Moment hierarchy for the mixed-spin (1, 3/2) Heisenberg model on a bond-depleted face-centred cubic lattice, J = (0.5, 1)

Spins 1 (A sites) and 3/2 (B sites) sit on an infinite face-centred cubic lattice with 1/4 of its bonds removed. Its 3D cell has two sites (A, B), and B(0,−1,0) is B shifted by (0,−1,0) cells. Each cell's nine bonds form two symmetry classes:
class 1, J₁ = 0.5: A–B, A–B(0,−1,0), A–B(0,0,−1), A–B(1,−1,0), A–B(−1,0,−1), A–B(0,−1,−1) (making a connected net)
class 2, J₂ = 1: A–A(1,0,0), A–A(0,1,0), A–A(1,−1,0) (making sheets)
H = Σ J Sᵢ·Sⱼ counts each bond once, with ħ = 1. Bound the ground-state energy per site, e.

Bounds and proved ranges are rounded outwards (lower ends down, upper ends up), and a tiny safety margin can shift even round values. Gaps and percentages come from the printed numbers.

Let c₁, c₂ be the means of ⟨S·S⟩ over each class. Then e = 1.5 c₁ + 1.5 c₂. Adding angular momenta shows 3c₁ + 3c₂ ≥ −9/2 on a tetrahedron (A, A(1,0,0), A(0,1,0), B(0,0,−1)). Multiplying by 0.5 gives e ≥ −2.2500.

Any state bounds e from above. These repeat a unit along the given cell vectors, perhaps with commuting or disjoint gates on top, so that interval arithmetic can evaluate them on the infinite lattice.
optimized unit | repeated by | e ≤
four unentangled spins | (1,0,0) (1,−1,1) (1,−2,0) | −1.3125 + 10⁻⁶
four spins with 18 commuting gates exp(−iθSᶻSᶻ), one a bond, in local axes | (1,0,0) (1,−1,1) (1,−2,0) | −1.5187
one 8-site cluster | (2,0,0) (0,1,1) (0,1,−1) | −1.4264
one 8-site cluster joined by one 3-site and one 2-site gate | (2,−1,1) (1,−2,0) (0,1,−1) | −1.4675

The matrix ⟨P†Q⟩ over any list of operators is positive semidefinite in every state. A ground state averaged over symmetries keeps its energy, so entries can be equated under translations and 12 point operations, and many vanish or coincide by spin symmetries and time reversal. Optimizing over the remaining entries, or moments, is a semidefinite program, whose dual certificate is verified in interval arithmetic. Lists are centred on A and B, with 1 included, and reach is the sum of an operator's sites' distances from the centre, in bonds. For example, with A, B, A(1,0,0) as sites 0 to 2, the matrix's real part, summed over components, includes
P \ Q | S₀ | S₁ | S₂ | iS₀×S₁ | iS₀×S₂
S₀ | 2 | c₁ | c₂ | −c₁ | −c₂
S₁ | c₁ | 15/4 | ⟨S₁·S₂⟩ | c₁ | 0
S₂ | c₂ | ⟨S₁·S₂⟩ | 2 | 0 | c₂
iS₀×S₁ | −c₁ | c₁ | 0 | 15/2 − c₁ − ⟨(S₀·S₁)²⟩ | 2⟨S₁·S₂⟩ − Re⟨(S₀·S₁)(S₀·S₂)⟩
iS₀×S₂ | −c₂ | 0 | c₂ | 2⟨S₁·S₂⟩ − Re⟨(S₀·S₁)(S₀·S₂)⟩ | 4 − c₂ − ⟨(S₀·S₂)²⟩

rung | operators added (how many at each centre) | moments | e ≥ | relative gap to −1.5187 | uncertified c₁, c₂ | seconds
1 | Sᵢ to reach 1 (13+7) | 11 | −2.4376 | 61% | −1.25, −0.38 | <0.1
2 | Sᵢ to reach 3 (147+129) | 145 | −2.4376 | 61% | −1.25, −0.38 | 0.3
3 | Sᵢ·Sⱼ on bonds to reach 2 (30+12) | 188 | −2.4376 | 61% | −1.25, −0.38 | 0.3
4 | Sᵢ×Sⱼ on bonds to reach 2 (30+12) | 239 | −1.8252 | 20% | −0.97, −0.25 | 1
5 | rank-2 SᵢSⱼ on bonds to reach 2 (30+12) | 239 | −1.8251 | 20% | −0.97, −0.25 | 1
6 | products of spins two steps apart to reach 2 (270+135) | 1218 | −1.7425 | 15% | −0.95, −0.21 | 6
7 | Sᵢ·Sⱼ on bonds to reach 4 (168+126); Sᵢ×Sⱼ on bonds to reach 4 (168+126); rank-2 SᵢSⱼ on bonds to reach 4 (168+126) | 4094 | −1.7334 | 14% | −0.94, −0.21 | 50
Rank 2 is the symmetric traceless part of the tensor product, and pairs two steps apart get all three products. The levels of a tetrahedron require 3c₁ + 3c₂ ≥ −4.5, but rungs 1, 2 and 3 have −4.89, −4.89 and −4.89. Rung 4 has −3.66. A * marks a valid bound from a solve that stopped short.

Starting from rung 6's −1.7425, each group of operators is either dropped or extended by one shell, and the extensions' gains were used to choose rung 7:
operators | e ≥ if dropped | next reach (how many) | moments | e ≥ if extended
Sᵢ | −2.2896 | not run | – | –
Sᵢ·Sⱼ on bonds | −1.8962 | 3 (90+66) | 1591 | −1.7425
Sᵢ×Sⱼ on bonds | −1.8970 | 3 (90+66) | 1951 | −1.7342*
rank-2 SᵢSⱼ on bonds | −1.7425 | 3 (90+66) | 2312 | −1.7425
products of spins two steps apart | −1.8251 | not run | – | –
Dropping Sᵢ costs most, 0.5471 or 244% of that rung's gap.

Rung 7 raises the −2.2500 worked out above to −1.7334, with a separate certificate that isn't printed. So −1.7334 ≤ e ≤ −1.5187, which is 0.2062 to 0.4209 below the unentangled state's −1.3125. Minimizing and maximizing a mean under rung 6 and e ≤ −1.5187 bounds it too.
symmetry-averaged mean | rung 7, uncertified | best trial state | proved range
c₁ | −0.942 | −0.812 | −1.397 to −0.445
c₂ | −0.213 | −0.201 | −0.567 to 0.384
S·S on A–B(1,0,0) (2 steps) | 0.076 | not run | −1.035 to 1.431
S·S on A–A(0,0,1) (2 steps) | 0.279 | not run | −0.352 to 0.741
S·S on A–A(1,0,−1) (3 steps) | −0.172 | not run | −0.800 to 0.685
S·S on A–B(2,0,0) (3 steps) | −0.223 | not run | −1.304 to 1.081

At other values of J₁, rung 6 and a state with commuting gates, its repeating unit and angles chosen afresh for each row, give these bounds, beside the rung's uncertified means:
J₁ | e ≥ | e ≤ | relative gap | c₁ | c₂ | S·S on A–B(1,0,0)
−0.1 | −1.0151 | −0.9021 | 13% | 0.23 | −0.63 | −0.47
0.1 | −1.0157 | −0.9035 | 12% | −0.24 | −0.63 | 0.37
0.3 | −1.2742 | −1.1300 | 13% | −0.61 | −0.49 | 0.45
0.7 | −2.4003 | −2.1190 | 13% | −1.22 | 0.11 | −0.37
0.9 | −3.1955 | −2.9457 | 8.5% | −1.42 | 0.43 | −0.73
1.3 | −5.0306 | −4.8556 | 3.6% | −1.59 | 0.77 | −1.15